# Finding the square that refutes an approximate density matrix: 7 electrons in 5 orbitals of NO at 1.02 Å

NO, with its nuclei 1.02 Å apart along z. We keep 7 electrons in 5 localized ROHF/cc-pVDZ orbitals of the doublet, and freeze the other 8. Filled in the mean field: 1 = sp(N), 2 = πx(N–O), 3 = πy(N–O). Half filled: 4 = πx*(N–O). Empty: 5 = πy*(N–O).

H = Σ h_pq E_pq + ½ Σ (pq|rs) (E_pq E_rs − δ_qr E_ps), where E_pq = a†_p↑ a_q↑ + a†_p↓ a_q↓. It is defined by these rounded integrals, in units of 10 millihartree, with h_pq = h_qp and (pq|rs) = (qp|rs) = (rs|pq). Any others are zero.
h11 = −382, h22 = −398, h33 = −397, h44 = −342, h55 = −356, h24 = −9, h35 = −8
(11|11) = 77, (11|22) = 45, (11|33) = 46, (11|44) = 57, (11|55) = 59, (22|22) = 67, (22|33) = 60, (22|44) = 57, (22|55) = 57, (33|33) = 65, (33|44) = 53, (33|55) = 61, (44|44) = 58, (44|55) = 56, (55|55) = 65
(12|12) = 3, (13|13) = 3, (14|14) = 8, (15|15) = 8, (23|23) = 3, (24|24) = 15, (25|25) = 2, (34|34) = 1, (35|35) = 17, (45|45) = 2
(11|24) = 14, (11|35) = 15, (22|24) = −8, (22|35) = −7, (33|24) = −6, (33|35) = −7, (44|24) = 3, (44|35) = 3, (55|24) = 2, (55|35) = 3
(12|14) = 4, (13|15) = 5, (23|25) = −1, (23|45) = 2, (24|35) = 13, (25|34) = 2

Proved bounds are rounded outwards. Means, estimates and other approximate numbers below are rounded one at a time, so a list of them can miss its exact total in the last digit, and one that shows as zero may just be small.

Several common approximations to the lowest energy E of 7 electrons aren't the energy of any state, so they can fall below E. When one does, its one- and two-electron density matrices must give a negative mean to some operator that is really nonnegative. The aim is to find a simple one, a square |A|² = A†A, since the same squares are what a rigorous lower bound would need.

## A trial state

H is small enough to diagonalize numerically, so we use the ground state and its energy to choose a short trial state, allowing up to six configurations and 20 determinants in all. For an upper bound, mix these configurations, where |222↑0⟩ means a†_1↑ a†_1↓ a†_2↑ a†_2↓ a†_3↑ a†_3↓ a†_4↑ acting on the vacuum, and so on:
φ1 = |222↑0⟩
φ2 = |220↑2⟩
φ3 = |2↑↑2↓⟩ − |2↑↓2↑⟩
φ4 = |022↑2⟩
φ5 = |2↑220⟩
φ6 = |202↑2⟩
The determinant |222↑0⟩ has the energy −2·382 − 2·398 − 2·397 − 342 + 77 + 67 + 65 + 4·45 + 4·46 + 2·57 + 4·60 + 2·57 + 2·53 − 2·3 − 2·3 − 8 − 2·3 − 15 − 1 = −1591. By the Slater–Condon rules, the lower triangle of ⟨φi|H + 1591|φj⟩ is
φ1: 0
φ2: 17, 119
φ3: −24, −24, 263
φ4: 8, 3, 0, 126
φ5: 2, 0, 19, 0, 54
φ6: 2, 3, 4, 3, 0, 115
Take ψ = 50 φ1 − 6 φ2 + 4 φ3 − 3 φ4 − 3 φ5 − φ6. Then ⟨ψ|H + 1591|ψ⟩ = −11947 and ⟨ψ|ψ⟩ = 2587, so E ≤ −1591 − 11947/2587 ≤ −1595.61.

## Three approximations

For each excited configuration φk, let v be its matrix element with φ1, d its diagonal element in the matrix above, and s = ⟨φk|φk⟩. Second-order (Epstein–Nesbet) perturbation theory gives it the amplitude −v/d and lowers the energy by v²/d. Treating the excitations as independent solves each 2 × 2 problem with φ1 exactly, which lowers the energy by √((d/2s)² + v²/s) − d/2s. The coupled electron pair approximation CEPA(0) keeps the couplings between the excitations, and solves Σ_l K_kl t_l = −v_k, with K the excited configurations' block of the matrix above. Each excitation then lowers the energy by −v t. We confine all three methods to these configurations, which we picked from the single and double excitations of φ1 in the ground state.

| configuration | v | d | s | second order | independent | CEPA(0) t | −v t |
| --- | --- | --- | --- | --- | --- | --- | --- |
| φ2 | 17 | 119 | 1 | 2.429 | 2.381 | −0.1238 | 2.105 |
| φ3 | −24 | 263 | 2 | 2.190 | 2.155 | 0.08503 | 2.041 |
| φ4 | 8 | 126 | 1 | 0.508 | 0.506 | −0.06017 | 0.481 |
| φ5 | 2 | 54 | 1 | 0.074 | 0.074 | −0.067 | 0.134 |
| φ6 | 2 | 115 | 1 | 0.035 | 0.035 | −0.0155 | 0.031 |

The energies are about −1596.24 from second-order perturbation theory, −1596.15 from independent excitations and −1595.79 from CEPA(0). Diagonalizing gives E ≈ −1595.82 (computed, not proved), so two of them are too low. Consider second-order perturbation theory.

## Its density matrices

For u = φ1 + t φk, and E₁ the energy of φ1, ⟨u|H − E₁|u⟩ is 2tv + t²d, which is −v²/d at t = −v/d. So the method's energy is Σ w ⟨u|H|u⟩ for these unnormalized vectors u and weights w, with the amplitudes rounded:
u1 = φ1 − 0.143 φ2, with w = 1
u2 = φ1 + 0.091 φ3, with w = 1
u3 = φ1 − 0.063 φ4, with w = 1
u4 = φ1 − 0.037 φ5, with w = 1
u5 = φ1 − 0.017 φ6, with w = 1
u6 = φ1, with w = −4.042638
The last weight makes Σ w ⟨u|u⟩ = 1. With these rounded amplitudes, taking the means of all one- and two-electron operators by the same rule gives the energy −1596.24 and the occupations (1.992, 1.981, 1.943, 1.018, 0.066), after rounding. Only φ1 has a negative weight. So a square can be negative only if it is smaller on the other vectors, taken together, than on φ1, for their lengths.

## The search

Let P_pp = a_p↓ a_p↑ and P_pq = a_q↓ a_p↑ + a_p↓ a_q↑ remove singlet pairs, let R_pq = (√2 a_q↑ a_p↑, a_q↓ a_p↑ + a_q↑ a_p↓, √2 a_q↓ a_p↓) remove a triplet pair, and let S_pq = ½ a_p† σ a_q, with σ the Pauli matrices. Write P12 for P_pq with p = 1 and q = 2, and so on, and sum a vector's square over its components. Squares of the P and R make up the D condition, those of their adjoints the Q condition, and those of the E and S the G condition. In each of the six types P, R, P†, R†, E and S, start from an operator A that annihilates φ1, and an operator B that takes φ1, or another configuration, to the same place as A takes an excited configuration. The mean of |A + cB|² is least at c = −⟨A†B⟩/⟨B†B⟩, where it is ⟨A†A⟩ − ⟨A†B⟩²/⟨B†B⟩. To find such pairs, compute these means for every A that annihilates φ1 and every B of its type that doesn't, apart from the E_pp and S_pp.

Of the 27 pairs with |⟨A†B⟩| > 0.02 and ⟨B†B⟩ > 0.1, the table has the eight with the largest ⟨A†B⟩²/⟨B†B⟩, taking at most two of each type.

| A | B | ⟨A†A⟩ | ⟨A†B⟩ | ⟨B†B⟩ | least mean |
| --- | --- | --- | --- | --- | --- |
| P55 | P33 | 0.0247 | −0.1430 | 0.9630 | 0.0035 |
| R45 | R23 | 0.12381 | −0.27300 | 5.79694 | 0.1110 |
| P23† | P45† | 0.00828 | −0.09100 | 0.95736 | −0.0004 |
| P33† | P55† | 0.0204 | −0.1430 | 0.9587 | −0.0009 |
| R23† | R45† | 0.0248 | −0.2730 | 2.8721 | −0.0011 |
| E35 | E42 | 0.0740 | −0.1820 | 0.9818 | 0.0403 |
| E35 | E53 | 0.0740 | −0.2860 | 1.9506 | 0.0321 |
| S35 | S53 | 0.0307 | 0.2145 | 1.4381 | −0.0013 |

An operator can take part in several excitations, and then it needs a partner for each. So in each type, take up to ten operators from the leading pairs, and try every set of two to four of them that has an A and a B and is connected by means above 0.02 in size. The best set is the one whose matrix of means ⟨X†Y⟩ has the lowest eigenvalue, after a penalty for each extra operator. Of the 39 sets tried, here is the best in each type, unless it has only two operators, with the lower triangle of its matrix of means.

For removing a singlet pair:
P55: 0.0247
P11: −0.0630, 0.9960
P33: −0.1430, 0.0000, 0.9630
Before rounding, its lowest eigenvalue is about −0.0005.

For adding a singlet pair:
P11†: 0.0040
P33†: 0.0000, 0.0204
P55†: −0.0630, −0.1430, 0.9587
Before rounding, its lowest eigenvalue is about −0.0097.

For adding a triplet pair:
R23†: 0.0248
R25†: 0.0000, 0.0290
R45†: −0.2730, −0.1110, 2.8721
Before rounding, its lowest eigenvalue is about −0.0048.

For moving an electron:
E24: 0.0182
E35: 0.0000, 0.0740
E42: 0.0000, −0.1820, 0.9818
E53: −0.1820, −0.2860, 0.0000, 1.9506
Before rounding, its lowest eigenvalue is about −0.0257.

## A negative square

Among the best sets of each type, the most negative eigenvalue is about −0.0257, and comes from moving an electron. Rounding its eigenvector gives the square
|0.97 E24 + E35 + 0.18 E42 + 0.23 E53|²
Its matrix elements ⟨u|·|u⟩ in u1, u2, u3, u4, u5 and u6 are about 0.04820, 0.04193, 0.13833, 0.13963, 0.13847 and 0.13820. With their weights these add up to about −0.05213, and exact arithmetic confirms that the sum is negative. In ψ, which is a real state, the same square has the mean 0.00983.

## Result

So it is proved that no state, pure or mixed, has these density matrices: they break the G condition. The lowest eigenvalues of the whole D, Q and G matrices, in these operators, are about −0.0008, −0.0103 and −0.0274. Imposing all three conditions and minimizing gives a lower bound of about −1596.07 (computed, not proved), which rules out the approximate energy too, by 0.17.

# The same method for 7 electrons in 5 orbitals of NO at 1.60 Å

NO, with its nuclei 1.60 Å apart along z. We keep 7 electrons in 5 localized ROHF/cc-pVDZ orbitals of the doublet, and freeze the other 8. Filled in the mean field: 1 = s(N), 2 = px(O), 3 = πy(N–O). Half filled: 4 = px(N). Empty: 5 = πy*(N–O).

H = Σ h_pq E_pq + ½ Σ (pq|rs) (E_pq E_rs − δ_qr E_ps), where E_pq = a†_p↑ a_q↑ + a†_p↓ a_q↓. It is defined by these rounded integrals, in units of 10 millihartree, with h_pq = h_qp and (pq|rs) = (qp|rs) = (rs|pq). Any others are zero.
h11 = −359, h22 = −335, h33 = −330, h44 = −325, h55 = −326, h24 = −2, h35 = 3
(11|11) = 75, (11|22) = 29, (11|33) = 36, (11|44) = 67, (11|55) = 60, (22|22) = 74, (22|33) = 59, (22|44) = 35, (22|55) = 42, (33|33) = 59, (33|44) = 39, (33|55) = 46, (44|44) = 70, (44|55) = 58, (55|55) = 60
(12|12) = 1, (13|13) = 2, (14|14) = 13, (15|15) = 10, (23|23) = 3, (24|24) = 5, (25|25) = 1, (34|34) = 1, (35|35) = 16, (45|45) = 3
(11|24) = 8, (11|35) = 16, (22|24) = −10, (22|35) = −16, (33|24) = −5, (33|35) = −12, (44|24) = 8, (44|35) = 12, (55|24) = 3, (55|35) = 8
(12|14) = 2, (13|15) = 5, (23|25) = −1, (23|45) = 1, (24|35) = 7, (25|34) = 1, (34|45) = 1

Several common approximations to the lowest energy E of 7 electrons aren't the energy of any state, so they can fall below E.

## A trial state

H is small enough to diagonalize numerically, so we use the ground state and its energy to choose a short trial state, allowing up to six configurations and 20 determinants in all. For an upper bound, mix these configurations, where |222↑0⟩ means a†_1↑ a†_1↓ a†_2↑ a†_2↓ a†_3↑ a†_3↓ a†_4↑ acting on the vacuum, and so on:
φ1 = |222↑0⟩
φ2 = |220↑2⟩
φ3 = |22↑↑↓⟩ + |22↑↓↑⟩ − 2|22↓↑↑⟩
φ4 = |2↑↑2↓⟩ − 2|2↑↓2↑⟩ + |2↓↑2↑⟩
φ5 = |022↑2⟩
φ6 = |2↑202⟩
The determinant |222↑0⟩ has the energy −2·359 − 2·335 − 2·330 − 325 + 75 + 74 + 59 + 4·29 + 4·36 + 2·67 + 4·59 + 2·35 + 2·39 − 2·1 − 2·2 − 13 − 2·3 − 5 − 1 = −1418. By the Slater–Condon rules, the lower triangle of ⟨φi|H + 1418|φj⟩ is
φ1: 0
φ2: 16, 61
φ3: 6, −57, 147
φ4: −21, −18, 48, 561
φ5: 10, 2, 15, 0, 107
φ6: 0, 0, −3, −3, −2, 14
Take ψ = 200 φ1 − 67 φ2 − 27 φ3 + 7 φ4 − 13 φ5 − 4 φ6. Then ⟨ψ|H + 1418|ψ⟩ = −371772 and ⟨ψ|ψ⟩ = 49342, so E ≤ −1418 − 371772/49342 ≤ −1425.53.

## Three approximations

| configuration | v | d | s | second order | independent | CEPA(0) t | −v t |
| --- | --- | --- | --- | --- | --- | --- | --- |
| φ2 | 16 | 61 | 1 | 4.197 | 3.942 | −0.4625 | 7.400 |
| φ3 | 6 | 147 | 6 | 0.245 | 0.242 | −0.2294 | 1.376 |
| φ4 | −21 | 561 | 6 | 0.786 | 0.780 | 0.04196 | 0.881 |
| φ5 | 10 | 107 | 1 | 0.935 | 0.927 | −0.0536 | 0.536 |
| φ6 | 0 | 14 | 1 | 0.000 | 0.000 | −0.048 | 0.000 |

The energies are about −1424.16 from second-order perturbation theory, −1423.89 from independent excitations and −1428.19 from CEPA(0). Diagonalizing gives E ≈ −1425.97 (computed, not proved), so one of them is too low. Consider CEPA(0).

## Its density matrices

The linear equations make ⟨u|H − E₁|u⟩ stationary, for u = φ1 + Σ t φ and E₁ the energy of φ1, and its value is then Σ v t. So the method's energy is Σ w ⟨u|H|u⟩ for these unnormalized vectors u and weights w, with the amplitudes rounded:
u1 = φ1 − 0.462 φ2 − 0.229 φ3 + 0.042 φ4 − 0.054 φ5 − 0.048 φ6, with w = 1
u2 = φ1, with w = −0.543894
With these rounded amplitudes, taking the means of all one- and two-electron operators by the same rule gives the energy −1428.19 and the occupations (1.994, 1.987, 1.248, 1.008, 0.763), after rounding. Only φ1 has a negative weight. So a square can be negative only if it is smaller on u1 than on φ1, for their lengths.

## The search

Of the 54 pairs with |⟨A†B⟩| > 0.02 and ⟨B†B⟩ > 0.1, the table has the eight with the largest ⟨A†B⟩²/⟨B†B⟩, taking at most two of each type.

| A | B | ⟨A†A⟩ | ⟨A†B⟩ | ⟨B†B⟩ | least mean |
| --- | --- | --- | --- | --- | --- |
| P35 | P33 | 0.4983 | 0.6870 | 0.4613 | −0.5248 |
| P55 | P33 | 0.2187 | −0.4620 | 0.4613 | −0.2440 |
| R45 | R34 | 1.31012 | −1.05661 | 1.56614 | 0.5973 |
| P34† | P45† | 0.6854 | −0.6870 | 0.4561 | −0.3494 |
| P35† | P55† | 0.48785 | −0.68700 | 0.45611 | −0.5469 |
| E34 | E54 | 0.6960 | −0.6870 | 0.4667 | −0.3153 |
| E35 | E53 | 0.9147 | −0.9240 | 1.4001 | 0.3049 |
| S35 | S53 | 0.3608 | 0.6930 | 0.7248 | −0.3018 |

Of the 93 sets tried, here is the best in each type, unless it has only two operators, with the lower triangle of its matrix of means.

For adding a triplet pair:
R23†: 0.0053
R25†: 0.0000, 0.0212
R34†: −0.0289, −0.1164, 0.7977
R45†: −0.1260, 0.1154, 0.0522, 1.9976
Before rounding, its lowest eigenvalue is about −0.0068.

## A negative square

Among the best sets of each type, the most negative eigenvalue is about −0.2152, and comes from adding a singlet pair. Rounding its eigenvector gives the square
|0.98 P35† + P55†|²
Its matrix elements ⟨u|·|u⟩ in u1 and u2 are about 0.122006 and 1.000000. With their weights these add up to about −0.42189, and exact arithmetic confirms that the sum is negative. In ψ, which is a real state, the same square has the mean 0.30345.

## Result

So it is proved that no state, pure or mixed, has these density matrices: they break the Q condition. The lowest eigenvalues of the whole D, Q and G matrices, in these operators, are about −0.2544, −0.2614 and −0.5022. Imposing all three conditions and minimizing gives a lower bound of about −1426.48 (computed, not proved), which rules out the approximate energy too, by 1.71.

# The same method for 7 electrons in 5 orbitals of NO at 2.80 Å

NO, with its nuclei 2.80 Å apart along z. We keep 7 electrons in 5 localized ROHF/cc-pVDZ orbitals of the doublet, and freeze the other 8. Filled in the mean field: 1 = s(N), 2 = px(O), 3 = py(O). Half filled: 4 = px(N). Empty: 5 = py(N).

H = Σ h_pq E_pq + ½ Σ (pq|rs) (E_pq E_rs − δ_qr E_ps), where E_pq = a†_p↑ a_q↑ + a†_p↓ a_q↓. It is defined by these rounded integrals, in units of 10 millihartree, with h_pq = h_qp and (pq|rs) = (qp|rs) = (rs|pq). Any others are zero.
h11 = −302, h22 = −332, h33 = −332, h44 = −250, h55 = −252, h24 = 1, h35 = 1
(11|11) = 69, (11|22) = 19, (11|33) = 19, (11|44) = 67, (11|55) = 68, (22|22) = 80, (22|33) = 72, (22|44) = 18, (22|55) = 18, (33|33) = 80, (33|44) = 18, (33|55) = 18, (44|44) = 71, (44|55) = 65, (55|55) = 73
(14|14) = 14, (15|15) = 14, (23|23) = 4, (45|45) = 4
(22|24) = −1, (22|35) = −1, (33|24) = −1, (33|35) = −1, (55|35) = 1

Several common approximations to the lowest energy E of 7 electrons aren't the energy of any state, so they can fall below E.

## A trial state

H is small enough to diagonalize numerically, so we use the ground state and its energy to choose a short trial state, allowing up to six configurations and 20 determinants in all. For an upper bound, mix these configurations, where |222↑0⟩ means a†_1↑ a†_1↓ a†_2↑ a†_2↓ a†_3↑ a†_3↓ a†_4↑ acting on the vacuum, and so on:
φ1 = |222↑0⟩
φ2 = |022↑2⟩
φ3 = |22↑↑↓⟩ − |22↓↑↑⟩
φ4 = |2↑220⟩
The determinant |222↑0⟩ has the energy −2·302 − 2·332 − 2·332 − 250 + 69 + 80 + 80 + 4·19 + 4·19 + 2·67 + 4·72 + 2·18 + 2·18 − 14 − 2·4 = −1329. By the Slater–Condon rules, the lower triangle of ⟨φi|H + 1329|φj⟩ is
φ1: 0
φ2: 14, 102
φ3: 4, 0, 86
φ4: 2, 0, 0, 51
Take ψ = 50 φ1 − 7 φ2 − 2 φ3 − 2 φ4. Then ⟨ψ|H + 1329|ψ⟩ = −5454 and ⟨ψ|ψ⟩ = 2561, so E ≤ −1329 − 5454/2561 ≤ −1331.12.

## Three approximations

| configuration | v | d | s | second order | independent | CEPA(0) t | −v t |
| --- | --- | --- | --- | --- | --- | --- | --- |
| φ2 | 14 | 102 | 1 | 1.922 | 1.887 | −0.1373 | 1.922 |
| φ3 | 4 | 86 | 2 | 0.186 | 0.185 | −0.0465 | 0.186 |
| φ4 | 2 | 51 | 1 | 0.078 | 0.078 | −0.039 | 0.078 |

The energies are about −1331.19 from second-order perturbation theory, −1331.15 from independent excitations and −1331.19 from CEPA(0). Diagonalizing gives E ≈ −1331.14 (computed, not proved), so all three are too low. Consider second-order perturbation theory.

## Its density matrices

For u = φ1 + t φk, and E₁ the energy of φ1, ⟨u|H − E₁|u⟩ is 2tv + t²d, which is −v²/d at t = −v/d. So the method's energy is Σ w ⟨u|H|u⟩ for these unnormalized vectors u and weights w, with the amplitudes rounded:
u1 = φ1 − 0.137 φ2, with w = 1
u2 = φ1 − 0.047 φ3, with w = 1
u3 = φ1 − 0.039 φ4, with w = 1
u4 = φ1, with w = −2.024708
With these rounded amplitudes, taking the means of all one- and two-electron operators by the same rule gives the energy −1331.19 and the occupations (1.962, 1.998, 1.996, 1.002, 0.042), after rounding. Only φ1 has a negative weight. So a square can be negative only if it is smaller on the other vectors, taken together, than on φ1, for their lengths.

## The search

Of the 29 pairs with |⟨A†B⟩| > 0.02 and ⟨B†B⟩ > 0.1, the table has the eight with the largest ⟨A†B⟩²/⟨B†B⟩, taking at most two of each type.

| A | B | ⟨A†A⟩ | ⟨A†B⟩ | ⟨B†B⟩ | least mean |
| --- | --- | --- | --- | --- | --- |
| P35 | P33 | 0.0464 | 0.0940 | 0.9956 | 0.0375 |
| P55 | P11 | 0.01877 | −0.13700 | 0.98123 | −0.0004 |
| R15 | R13 | 0.01325 | 0.28200 | 5.87413 | −0.0003 |
| R25 | R23 | 0.1259 | 0.2820 | 5.9822 | 0.1126 |
| P11† | P55† | 0.0188 | −0.1370 | 0.9768 | −0.0004 |
| P35† | P55† | 0.0088 | −0.0940 | 0.9768 | −0.0002 |
| E15 | E51 | 0.0375 | −0.2740 | 1.9580 | −0.0008 |
| S15 | S51 | 0.0282 | 0.2055 | 1.4685 | −0.0006 |

Of the 41 sets tried, here is the best in each type, unless it has only two operators, with the lower triangle of its matrix of means.

For adding a singlet pair:
P11†: 0.0188
P35†: 0.0000, 0.0088
P55†: −0.1370, −0.0940, 0.9768
Before rounding, its lowest eigenvalue is about −0.0131.

For adding a triplet pair:
R25†: 0.0046
R34†: 0.0000, 0.0066
R45†: −0.1170, 0.1410, 2.9325
Before rounding, its lowest eigenvalue is about −0.0057.

For moving an electron:
E15: 0.0375
E31: 0.0000, 0.0044
E51: −0.2740, −0.0940, 1.9580
Before rounding, its lowest eigenvalue is about −0.0134.

For moving an electron with a spin matrix:
S15: 0.0282
S31: 0.0000, 0.0033
S51: 0.2055, −0.0705, 1.4685
Before rounding, its lowest eigenvalue is about −0.0100.

## A negative square

Among the best sets of each type, the most negative eigenvalue is about −0.0134, and comes from moving an electron. Rounding its eigenvector gives the square
|E15 + 0.98 E31 + 0.19 E51|²
Its matrix elements ⟨u|·|u⟩ in u1, u2, u3 and u4 are about 0.005618, 0.041597, 0.072310 and 0.072200. With their weights these add up to about −0.02666, and exact arithmetic confirms that the sum is negative. In ψ, which is a real state, the same square has the mean 0.00045.

## Result

So it is proved that no state, pure or mixed, has these density matrices: they break the G condition. The lowest eigenvalues of the whole D, Q and G matrices, in these operators, are about −0.0004, −0.0131 and −0.0134. Imposing all three conditions and minimizing gives a lower bound of about −1331.58 (computed, not proved), which is 0.39 below the approximate energy. So these squares rule out the method's density matrices, but this bound doesn't rule out its energy.